Levels of a potential that changes its power, bounded by its classical partition function

In the continuum in three dimensions, H = −∇² + V(r) (ħ = 1, mass ½), with V(r) = 30r²/√(1 + r²). Bound the lowest level E for ℓ = 0, 1, 2, 4, 5, 9 and 10, from integrals of the Boltzmann factor e^(−tV). Errors, in brackets, are relative to the kinetic energy.

Bounds are rounded outwards (lower ones down, upper ones up). Errors come from the printed numbers, unless stated otherwise.

Dividing out r^ℓ makes each of these levels a ground state in D = 3 + 2ℓ dimensions. There the classical partition function is Z = cJ/t^(D/2), with J = ∫r^(D−1) e^(−tV) dr and c = 2^(1−D)/Γ(D/2). Golden–Thompson gives e^(−tE) ≤ Z for every t (Symanzik's bound). One can instead bound the kinetic energy by the density's entropy (log-Sobolev), and then use Gibbs' variational principle. That raises the bound to E ≥ (D ln(e/2) − ln Z)/t, which is exact for an oscillator. For comparison, Hardy's inequality gives E ≥ min[V + 0.25(D − 2)²/r²]. From above, ψ = e^(−tV/2) has the energy ⟨V⟩ + 0.25t²⟨V′²⟩, where V′ = 30r(2 + r²)/(1 + r²)^(3/2). Integrals are enclosed in interval arithmetic, and errors are measured from the middle of a validated node count's interval.

For ℓ = 0, D = 3, c = 1/(2√π) and 14.8895 < E < 14.8896, with a kinetic energy near 6.80.
- Hardy's inequality gives the minimum of V + 0.25/r², at r ≈ 0.31, so E ≥ 5.35 (140%).
- Symanzik, at t = 0.29: J ≈ 0.02158 and ln Z ≈ −3.245, so E ≥ 11.18 (55%).
- Log-Sobolev, at t = 0.22: J ≈ 0.035138, so tE is at least about 0.9206 + 2.3428, and E ≥ 14.833 (0.83%). Numerically, Gibbs' step causes 79% of the unrounded error.
- The trial state, at t = 0.22: ⟨V⟩ ≈ 8.196 and ⟨V′²⟩ ≈ 567.76, so E ≤ 15.07 (2.7%).

The log-Sobolev bound in the other sectors:
ℓ | c | t | J | ln Z | lower
1 | 1/(12√π) | 0.24 | 0.009144 | −4.184 | 23.82 (1.0%)
2 | 1/(120√π) | 0.25 | 0.004525 | −5.906 | 32.21 (1.1%)
4 | 1/(30240√π) | 0.28 | 0.002367 | −9.934 | 47.53 (1.1%)
5 | 1/(665280√π) | 0.3 | 0.001961 | −12.389 | 54.59 (1.1%)
9 | 1/(670442572800√π) | 0.35 | 0.008717 | −21.523 | 79.90 (0.85%)
10 | 1/(28158588057600√π) | 0.36 | 0.01848 | −23.783 | 85.66 (0.80%)

The other two lower bounds, the trial state's upper bound, and the true level with its uncertified kinetic energy:
ℓ | Hardy | Symanzik | trial state | E between | ⟨T⟩
1 | 15.3 (81%) | 18.1 (55%) | 24.27 (3.2%) | 23.929 and 23.930 | 10.6
2 | 24.6 (56%) | 24.6 (56%) | 32.86 (3.5%) | 32.367 and 32.368 | 13.9
4 | 41.1 (34%) | 36.8 (56%) | 48.46 (3.7%) | 47.747 and 47.748 | 19.5
5 | 48.6 (28%) | 42.5 (56%) | 55.63 (3.7%) | 54.823 and 54.824 | 22.0
9 | 75.0 (17%) | 63.0 (57%) | 81.05 (2.9%) | 80.157 and 80.158 | 30.3
10 | 80.9 (16%) | 67.7 (57%) | 86.82 (2.8%) | 85.918 and 85.919 | 32.2

Hardy beats Symanzik for ℓ = 4, 5, 9 and 10, but never beats log-Sobolev here.